Bounds on the charge dispersion of a superconducting island with Josephson energy −8 cos φ − 10 cos 2φ

A superconducting island has H = 4(n − g)² + V in units of its charging energy e²/2C, with V = −8 cos φ − 10 cos 2φ. The phase φ has period 2π, and n = −i d/dφ counts Cooper pairs, with no cut-off. The offset charge is g. V has a local minimum of −18.0 at φ = 0; a local minimum of −2.00 at φ = π; local maxima of 10.8 at φ ≈ ±1.77. Bound the charge dispersion, Δ, which is the ground energy at g = ½ minus that at g = 0.

Bounds, including derived ones, are rounded outwards (lower ones down, upper ones up). The relative width of Δ's interval comes from the printed numbers.

Gauging g away makes ψ periodic at g = 0 and antiperiodic at g = ½. Let E₀ be the lowest periodic level, and E₊ and E₋ the lowest even and odd antiperiodic ones, so that Δ = min(E₊, E₋) − E₀. In z = cos φ, V = −20z² − 8z + 10. Each of these states has the sign of a known function G, so μₜ = ∫zᵗ Gψ dφ are moments of a positive measure (Handy and Bessis). Write (H − E)Gh = GR, with primes for d/dz. Then ∫GRψ = 0 for h = zᵗ is their recursion, and their Hankel minors are nonnegative.
For E₀, with G = 1 and μ₀ = 1:
  R = (4z² − 4)h″ + 4zh′ + (−20z² − 8z + 10 − E)h
  −20μₜ₊₂ − 8μₜ₊₁ + [2(2t² + 5) − E]μₜ − 4t(t − 1)μₜ₋₂ = 0
  μ₂ = 0.5 − 0.05E − 0.4μ₁
  μ₃ = −0.2 + 0.02E + 0.86μ₁ − 0.05Eμ₁
  μ₄ = (660 − 196E + 5E² − 1728μ₁ + 80Eμ₁)/2000
  μ₂ − μ₁² = 0.5 − 0.05E − 0.4μ₁ − μ₁² ≥ 0
For E₊, with G = cos(φ/2) and μ₀ = 1:
  R = (4z² − 4)h″ + (8z − 4)h′ + (−20z² − 8z + 11 − E)h
  −20μₜ₊₂ − 8μₜ₊₁ + [(4t² + 4t + 11) − E]μₜ − 4tμₜ₋₁ − 4t(t − 1)μₜ₋₂ = 0
  μ₂ = 0.55 − 0.05E − 0.4μ₁
  μ₃ = −0.42 + 0.02E + 1.11μ₁ − 0.05Eμ₁
  μ₄ = (1461 − 246E + 5E² − 3088μ₁ + 80Eμ₁)/2000
  μ₂ − μ₁² = 0.55 − 0.05E − 0.4μ₁ − μ₁² ≥ 0
For E₋, with G = sin(φ/2) and μ₀ = 1:
  R = (4z² − 4)h″ + (8z + 4)h′ + (−20z² − 8z + 11 − E)h
  −20μₜ₊₂ − 8μₜ₊₁ + [(4t² + 4t + 11) − E]μₜ + 4tμₜ₋₁ − 4t(t − 1)μₜ₋₂ = 0
  μ₂ = 0.55 − 0.05E − 0.4μ₁
  μ₃ = −0.02 + 0.02E + 1.11μ₁ − 0.05Eμ₁
  μ₄ = (1141 − 246E + 5E² − 1488μ₁ + 80Eμ₁)/2000
  μ₂ − μ₁² = 0.55 − 0.05E − 0.4μ₁ − μ₁² ≥ 0

An h with R > 0 contradicts this, and so excludes E. For G = 1 and E = −9.174,
  h = z⁸ + 40z⁷ + 100z⁶ + 220z⁵ + 530z⁴ + 970z³ + 1312.7z² + 1184.8z + 548.9
  h′ = 8z⁷ + 280z⁶ + 600z⁵ + 1100z⁴ + 2120z³ + 2910z² + 2625.4z + 1184.8
  h″ = 56z⁶ + 1680z⁵ + 3000z⁴ + 4400z³ + 6360z² + 5820z + 2625.4
  R = −20z¹⁰ − 808z⁹ − 2044.826z⁸ + 3406.96z⁷ + 3733.4z⁶ − 4141.72z⁵ − 1931.78z⁴ + 1721.18z³ + 276.5098z² − 214.6448z + 23.0086
R is positive for −1 < z < 1. As h > 0 too, the local energy E + R/h exceeds E, and E₀ > −9.174 (Barta).
For G = 1 and E = −9.167,
  h = −z⁸ − 40z⁷ − 100z⁶ − 220z⁵ − 530z⁴ − 972z³ − 1310z² − 1189z − 545.2
  h′ = −8z⁷ − 280z⁶ − 600z⁵ − 1100z⁴ − 2120z³ − 2916z² − 2620z − 1189
  h″ = −56z⁶ − 1680z⁵ − 3000z⁴ − 4400z³ − 6360z² − 5832z − 2620
  R = 20z¹⁰ + 808z⁹ + 2044.833z⁸ − 3406.68z⁷ − 3732.7z⁶ + 4183.26z⁵ + 1897.49z⁴ − 1762.324z³ − 212.77z² + 144.037z + 30.1516
R is positive for −1 < z < 1, with minimum 1.3 at z ≈ 0.945. Here h < 0, so the local energy E + R/h is below E, and E₀ < −9.167.
For G = cos(φ/2) and E = −9.172,
  h = z⁸ + 100z⁷ + 200z⁶ + 500z⁵ + 1390z⁴ + 2650z³ + 4025z² + 4069z + 2410.8
  h′ = 8z⁷ + 700z⁶ + 1200z⁵ + 2500z⁴ + 5560z³ + 7950z² + 8050z + 4069
  h″ = 56z⁶ + 4200z⁵ + 6000z⁴ + 10000z³ + 16680z² + 15900z + 8050
  R = −20z¹⁰ − 2008z⁹ − 4491.828z⁸ + 12785.2z⁷ + 2810.4z⁶ − 15634z⁵ + 3539.08z⁴ + 4835.8z³ − 1495.7z² − 454.532z + 154.6576
R is positive for −1 < z < 1, with minimum 2.0 at z ≈ 0.378. Also h > 0, so E₊ > −9.172.
For G = cos(φ/2) and E = −9.165,
  h = −z⁸ − 100z⁷ − 200z⁶ − 530z⁵ − 1400z⁴ − 2700z³ − 4090z² − 4165z − 2442
  h′ = −8z⁷ − 700z⁶ − 1200z⁵ − 2650z⁴ − 5600z³ − 8100z² − 8180z − 4165
  h″ = −56z⁶ − 4200z⁵ − 6000z⁴ − 10600z³ − 16800z² − 16200z − 8180
  R = 20z¹⁰ + 2008z⁹ + 4491.835z⁸ − 12184.5z⁷ − 2369z⁶ + 12512.55z⁵ − 2231z⁴ − 3225.5z³ + 1125.15z² − 251.225z + 137.07
R is positive for −1 < z < 1, with minimum 20 at z ≈ 0.953. Here h < 0, so the local energy E + R/h is below E, and E₊ < −9.165.
Together these prove only E₊ − E₀ < 0.009. The table has the best bounds found as more moments are used, each with an exactly checked h. Diagonalization guides the search for E.

moments up to | E₀ | E₊ | E₋ | Δ | seconds
z⁴ | [−11.9, 2.4] | [−11.0, −3.5] | [−2.2, 5.1] | ≤ 8.4 | 0.09
z⁶ | [−9.54, −8.73] | [−9.33, −8.93] | [3.31, 3.90] | ≤ 0.61 | 0.09
z⁸ | [−9.189, −9.152] | [−9.175, −9.160] | [3.761, 3.788] | ≤ 0.029 | 0.1
z¹⁰ | [−9.17110, −9.17019] | [−9.16880, −9.16850] | [3.77718, 3.77787] | [0.00139, 0.00260] | 0.1
z¹² | [−9.170652, −9.170637] | [−9.1686659, −9.1686618] | [3.777568, 3.7775789] | [0.0019711, 0.0019902] | 0.2
z¹⁶ | [−9.17064489, −9.17064488] | [−9.16866399, −9.16866398] | [3.77757401, 3.77757402] | [0.00198089, 0.00198091] | 0.2

The last interval for Δ has a width of 1.0×10⁻⁵ times its midpoint. At g = ½ the ground state is even about φ = 0 in this gauge, and the first excitation energy lies in [12.94623799, 12.94623801].

The same method gives Δ as the capacitance is scaled, with V and the unit of energy kept. The factor 3 was not tried, as diagonalization gives too small a Δ there.

factor | Δ
0.5 | [0.080813, 0.080861]
1 | [0.00198089, 0.00198091]
2 | [0.0000098130, 0.0000098211]